Building the Kantorovich potential of three electrons on 7 sites of a square lattice

A finite lattice model has three electrons, at most one per site. The sites are A (0,0), B (1,0), C (3,0), D (0,1), E (1,1), F (2,1), G (0,2):

  A B   C
  D E F
  G

The screened pair energy 200 exp(−r/3)/r is rounded to w = 143, 88, 51, 42, 25, 22, 17 at squared distances r² = 1, 2, 4, 5, 9, 10, 13. The mean occupations are ρ = A 0.2, B 0.5, C 0.4, D 0.7, E 0.6, F 0.2, G 0.4. A plan is a mixture of configurations (lists of occupied sites) with these means, and V is the least mean repulsion of any plan. No quantum state with these occupations has less.

The pair energies are
    B  C   D   E   F   G
A 143 25 143  88  42  51
B     51  88 143  88  42
C         22  42  88  17
D            143  51 143
E                143  88
F                     42

Given any potential u on the sites, call a configuration's repulsion minus its sum of u its net energy. If c is the lowest of the 35 net energies, averaging gives V ≥ c + Σ u_i ρ_i. Start from the Fermi–Amaldi potential, 2/3 of Σ_{j≠i} w_ij ρ_j, rounded: u = A 175, B 154, C 64, D 156, E 180, F 151, G 133. The lowest is AFG, with c = 135 − 175 − 151 − 133 = −324, so V ≥ −324 + 438.2 = 114.2.

If every lowest configuration has at most k electrons in a set S, but ρ(S) > k, raising u on S by δ gains δ(ρ(S) − k), until a fuller configuration ties. Each step scans many sets for an S with a large gain. It lists the configurations that are lowest, then one that ties with them soonest and its present net energy.
1. S = BDE has ρ = 1.8 but gets none from AFG. BDF has 2 there, at 227 − 154 − 156 − 151 = −234, so δ = 90/2 = 45. Now u = (175, 199, 64, 201, 225, 151, 133), c = −324, V ≥ 195.2.
2. S = CDEG has ρ = 2.1 but gets 1 from AFG, BDF. ACE has 2 there, at 155 − 175 − 64 − 225 = −309, so δ = 15. Now u = (175, 199, 79, 216, 240, 151, 148), c = −339, V ≥ 211.7.
3. S = BDEG has ρ = 2.2 but gets at most 2 from ACE, AFG, BDF. BEG has 3 there, at 273 − 199 − 240 − 148 = −314, so δ = 25. Now u = (175, 224, 79, 241, 265, 151, 173), c = −389, V ≥ 216.7.
4. S = DE has ρ = 1.3 but gets 1 from BDF, BEG. CDE has 2 there, at 207 − 79 − 241 − 265 = −378, so δ = 11. Now u = (175, 224, 79, 252, 276, 151, 173), c = −400, V ≥ 220.
5. S = DG has ρ = 1.1 but gets 1 from BDF, BEG, CDE. BDG has 2 there, at 273 − 224 − 252 − 173 = −376, so δ = 24. Now u = (175, 224, 79, 276, 276, 151, 197), c = −424, V ≥ 222.4.
6. S = A has ρ = 0.2 but gets none from BDF, BDG, BEG, CDE. AEG has 1 there, at 227 − 175 − 276 − 197 = −421, so δ = 3. Now u = (178, 224, 79, 276, 276, 151, 197), c = −424, V ≥ 223.
7. S = ABC has ρ = 1.1 but gets 1 from AEG, BDF, BDG, BEG, CDE. BCD has 2 there, at 161 − 224 − 79 − 276 = −418, so δ = 6. Now u = (184, 230, 85, 276, 276, 151, 197), c = −430, V ≥ 223.6.

The lowest configurations can now be mixed into ρ, and such a plan attains the bound:
probability | configuration | repulsion | sum of u
0.3 | CDE | 22 + 42 + 143 = 207 | 637
0.2 | AEG | 88 + 51 + 88 = 227 | 657
0.2 | BDF | 88 + 88 + 51 = 227 | 657
0.1 | BCD | 51 + 88 + 22 = 161 | 591
0.1 | BDG | 88 + 42 + 143 = 273 | 703
0.1 | BEG | 143 + 42 + 88 = 273 | 703
Hence V = 0.3·207 + 0.2·227 + 0.2·227 + 0.1·161 + 0.1·273 + 0.1·273 = 223.6, which is 105.02 below the mean field, Σ_{i<j} w_ij ρ_i ρ_j = 328.62. Relative to that 105.02, the gap was 104% initially, 11% after step 2, 3.4% after step 4 and 0.57% after step 6.